Three proposed lower bounds for BBe⁸⁺ at R = 0.22

In atomic units and in the continuum, h = −∇²/2 − 5/r₁ − 4/r₂, with the centres fixed 0.22 apart. E is its lowest level.
Test these claims.
(a) The 1s orbital of the first centre is that atom's exact ground state, so perturbing it to first order gives E ≥ −25/2 − 4·(1 − 2.1·e^(−2.2))/0.22.
(b) Each centre binds the electron by at most its own 1s energy, so E ≥ −25/2 − 8.
(c) By Teller's theorem the total energy, with the repulsion 20/0.22, is at least that of the separated parts, so E ≥ −25/2 − 20/0.22.

Final and intermediate bounds are rounded outwards (lower ones down, upper ones up) unless marked otherwise, with their coefficients and those of P rounded in the safe direction. The gap comes from the printed bounds.

1. A bound that holds. Put ξ = (r₁ + r₂)/0.22, η = (r₂ − r₁)/0.22, x = (1 − η)/2 and ψ = (ξ + c)^σ·e^(βη − pξ)P(x), with σ = 1.98/(2p) − 1. Then hψ/ψ + 2p²/0.22² = (GP/P − f)/(2r₁r₂), where y = 1/(ξ + c),
f = σ[2pc + σ + 1 − 2(p(c² − 1) + cσ)y + (σ − 1)(c² − 1)y²] and GP = x(1 − x)(4(p² − β²)P + 4βP′ − P″) + (1 − 2x)((2β − 0.22)P − P′).
By Barta's inequality, P > 0 and GP ≥ P·max f prove that h is at least −2p²/R², with R the distance between the centres. P comes from the power series, and a polynomial is nonnegative on [0, 1] if its coefficients' running sums are.
At p = 0.85, σ = 1.98/1.7 − 1 ≈ 0.16471, and c = 0.926 gives f ≤ 0.4512 − 0.0103y + 0.0197y² ≤ 0.4512 for 0 < y ≤ 1/1.926.
With β = 0.2, P = 1 − 0.272x + 0.42x² − 0.009x³ + 0.058x⁴ has GP − 0.4512P = 0.0008 + 0.0021664x + 0.002056x² + 0.0108008x³ + 0.1835404x⁴ − 0.02357x⁵ − 0.15834x⁶, with running sums 0.0008, 0.0029664, 0.0050224, 0.0158232, 0.1993636, 0.1757936, 0.0174536.
So E ≥ −2·0.85²/0.22² = −7225/242 ≥ −29.856.

2. A trial state. Take e^(−0.8ξ)Y with Y = 1 + 0.1η + 0.13η². The volume element is (ξ² − η²)dξ dη. So for charges Z₁ and Z₂ and a decay rate w in ξ, ⟨h⟩ = 2⟨w²(ξ² − 1) + (1 − η²)Y′²/Y² − R(Z₁ + Z₂)ξ − R(Z₁ − Z₂)η⟩/(R²⟨ξ² − η²⟩), with separate averages over ξ and η. The weight e^(−1.6ξ) on ξ > 1 gives ⟨ξ⟩ = 13/8 and ⟨ξ²⟩ = 97/32. Also
Y² = 1 + 0.2η + 0.27η² + 0.026η³ + 0.0169η⁴ and (1 − η²)Y′² = 0.01 + 0.052η + 0.0576η² − 0.052η³ − 0.0676η⁴.
The weight Y² has mean 1.09338 on |η| < 1, and gives ⟨η⟩ ≈ 0.0657289, ⟨η²⟩ ≈ 0.356461 and ⟨(1 − η²)Y′²/Y²⟩ = 784/54669. So
⟨h⟩ ≈ 2(0.8²·2.03125 + 0.0143409 − 1.98·1.625 − 0.22·0.0657289)/(0.22²(3.03125 − 0.356461)), and ⟨h⟩ ≤ −29.624.

3. The claims.
(a) comes to −26.452 (rounded down), and is false: the trial state lies at least 3.172 below it. E is concave in the second charge, so its tangent is an upper bound.
(b) comes to −20.5, and is false: the trial state lies at least 9.124 below it. Each 1s energy uses the whole kinetic energy, and h has it only once.
(c) comes to −103.409 (rounded up). That's true, as E ≥ −29.856, but the argument fails. Teller's theorem is about the Thomas–Fermi functional, not the Schrödinger equation.

Result: −29.856 ≤ E ≤ −29.624. The gap is 0.78% of the trial state's total binding, 29.624.